A massless particle in the Gaussian well: local-energy bounds for a nonlocal operator

In the continuum in three dimensions (ħ = c = 1), H = |p| + V(r), where |p| = √(−∇²) and V = −25e^(−r²). Bound the lowest level E for ℓ = 0, ℓ = 1 and ℓ = 3. Gaps are relative to the binding energy.

Bounds are rounded outwards (lower ones down, upper ones up). Gaps come from the printed numbers.

Dividing out r^ℓ turns each sector into the radial problem in D = 3 + 2ℓ dimensions. The kernel of |p| is negative off the diagonal, so Barta's inequality survives: E ≥ inf L, with L = V + (|p|ψ)/ψ, for any positive ψ. Take ψ = z^h Q(z), with z = a²/(a² + r²), h = (D + 1)/2 and a polynomial Q. Since z^h is the Poisson kernel, |p| acts on it by a derivative in a, and further derivatives give |p|z^(h+j) = z^h Tⱼ(z)/a, with T₀ = 2hz − 1 and Tⱼ₊₁ = Tⱼ + [Tⱼ/2 − (1 − z)(hTⱼ + zTⱼ′)]/(h + j). For each number of terms, a is chosen anew and linear programs choose Q, which is rounded to integers, and interval arithmetic proves each infimum. The tables show L at a few radii, the Ritz upper bound from the same functions, and the gap between the two bounds.

For ℓ = 0, D = 3, and the recursion starts with T₀ = −1 + 4z, T₁ = −1/4 − 2z + 6z², T₂ = −1/8 − z/2 − 3z² + 8z³ and T₃ = −5/64 − z/4 − 3z²/4 − 4z³ + 10z⁴.
- a = 0.4 and Q = 1 give L = V + (−5 + 20z)/2 ≥ −18.98, tightest at r ≈ 0.33. This ψ has ⟨|p|⟩ = 15/4 and ⟨V⟩ ≈ −21.795.
- a = 0.5 and Q = 1 + 3z give L = V + (−7 − 8z + 72z²)/(2Q) ≥ −18.81, tightest at r ≈ 0.33.
- a = 0.8 and Q = 9 − 31z + 31z² give L = V + (−205 + 3300z − 11160z² + 9920z³)/(32Q) ≥ −18.56, tightest at r = 0.
- a = 0.8 and Q = 1 + 52z − 225z² + 319z³ give L = V + (−3455 − 21520z + 239280z² − 984320z³ + 1020800z⁴)/(256Q) ≥ −18.38, tightest at r ≈ 0.29.
- a = 0.8 and Q = 82 − 961z + 5758z² − 14806z³ + 20294z⁴ − 6807z⁵ give L ≥ −18.36077, tightest at r ≈ 0 and 0.34.
terms | L(0.06) | L(0.15) | L(0.3) | L(0.8) | L(1.5) | lower | upper | gap | lower bound's time
1 | −17.63 | −18.18 | −18.95 | −13.68 | −4.47 | −18.98 | −18.045 | 5.1% | 4 ms
2 | −17.95 | −18.28 | −18.79 | −14.15 | −5.36 | −18.81 | −18.330 | 2.6% | 90 ms
3 | −18.55 | −18.53 | −18.45 | −15.81 | −1.90 | −18.56 | −18.309 | 1.4% | 0.1 s
4 | −18.340 | −18.359 | −18.380 | −18.195 | −6.36 | −18.38 | −18.3592 | 0.11% | 0.1 s
6 | −18.36044 | −18.35960 | −18.36056 | −18.34981 | −18.35454 | −18.36077 | −18.35965 | 0.0061% | 0.2 s
With up to eight terms Ritz reaches −18.35966, which leaves a gap of 0.0060% of the binding energy, itself about 18.4.

For ℓ = 1, D = 5, and the recursion starts with T₀ = −1 + 6z, T₁ = −1/6 − 2z + 8z², T₂ = −1/16 − 3z/8 − 3z² + 10z³ and T₃ = −1/32 − 3z/20 − 3z²/5 − 4z³ + 12z⁴.
- a = 0.5 and Q = 1 give L = V + (−2 + 12z) ≥ −16.07, tightest at r ≈ 0.34. This ψ has ⟨|p|⟩ = 5 and ⟨V⟩ ≈ −20.029.
- a = 0.6 and Q = 1 + 26z give L = V + (−80 − 690z + 3120z²)/(9Q) ≥ −15.91, tightest at r ≈ 0.33.
- a = 0.8 and Q = 15 − 55z + 58z² give L = V + (−1135 + 21390z − 73680z² + 69600z³)/(96Q) ≥ −15.65, tightest at r ≈ 0.14.
- a = 0.8 and Q = 5 − 6z − 44z² + 101z³ give L = V + (−705 + 6936z + 3744z² − 135040z³ + 193920z⁴)/(128Q) ≥ −15.542, tightest at r ≈ 0.36.
- a = 0.8 and Q = 9 − 157z + 1669z² − 6025z³ + 10205z⁴ − 3959z⁵ give L ≥ −15.5117, tightest at r ≈ 0 and 0.40.
terms | L(0.08) | L(0.2) | L(0.4) | L(0.8) | L(2) | lower | upper | gap | lower bound's time
1 | −15.14 | −15.67 | −15.99 | −11.81 | −1.75 | −16.07 | −15.029 | 6.7% | 4 ms
2 | −15.41 | −15.70 | −15.82 | −12.37 | −4.54 | −15.91 | −15.483 | 2.8% | 90 ms
3 | −15.64 | −15.64 | −15.59 | −14.02 | 0.27 | −15.65 | −15.465 | 1.2% | 0.1 s
4 | −15.412 | −15.482 | −15.538 | −15.469 | −0.37 | −15.542 | −15.5076 | 0.22% | 0.1 s
6 | −15.5095 | −15.5057 | −15.5117 | −15.5007 | −13.25 | −15.5117 | −15.50795 | 0.024% | 0.2 s
With up to eight terms Ritz reaches −15.50795, which leaves a gap of 0.024% of the binding energy, itself about 15.5.

For ℓ = 3, D = 9, and the recursion starts with T₀ = −1 + 10z, T₁ = −1/10 − 2z + 12z², T₂ = −1/40 − z/4 − 3z² + 14z³ and T₃ = −1/112 − z/14 − 3z²/7 − 4z³ + 16z⁴.
- a = 0.6 and Q = 1 give L = V + (−5 + 50z)/3 ≥ −11.44, tightest at r ≈ 0.42. This ψ has ⟨|p|⟩ = 15/2 and ⟨V⟩ ≈ −17.9695.
- a = 0.5 and Q = 3 − 2z give L = V + (−28 + 340z − 240z²)/(5Q) ≥ −11.29, tightest at r ≈ 0.47.
- a = 0.8 and Q = 7 − 33z + 44z² give L = V + (−24 + 625z − 2640z² + 3080z³)/(4Q) ≥ −10.944, tightest at r ≈ 0.45 and 0.78.
- a = 1 and Q = 10 + 4293z − 35122z² + 110852z³ − 161827z⁴ + 96194z⁵ give L ≥ −10.8997, tightest at r ≈ 0.40 and 0.68.
- With four terms the search removed under 15% of the error, so no bound is listed.
terms | L(0.1) | L(0.3) | L(0.6) | L(1.2) | L(3) | lower | upper | gap | lower bound's time
1 | −10.20 | −11.18 | −10.78 | −4.26 | −1.03 | −11.44 | −10.469 | 8.9% | 4 ms
2 | −10.45 | −10.79 | −10.93 | −4.66 | −1.29 | −11.29 | −10.770 | 4.8% | 90 ms
3 | −10.594 | −10.856 | −10.904 | −3.92 | 0.33 | −10.944 | −10.8876 | 0.52% | 0.1 s
6 | −10.8657 | −10.8949 | −10.8980 | −10.228 | 0.42 | −10.8997 | −10.89702 | 0.025% | 0.6 s
With up to eight terms Ritz reaches −10.89705, which leaves a gap of 0.024% of the binding energy, itself about 10.9.

The step from ℓ = 0 to ℓ = 1 is between 2.8479 and 2.8529.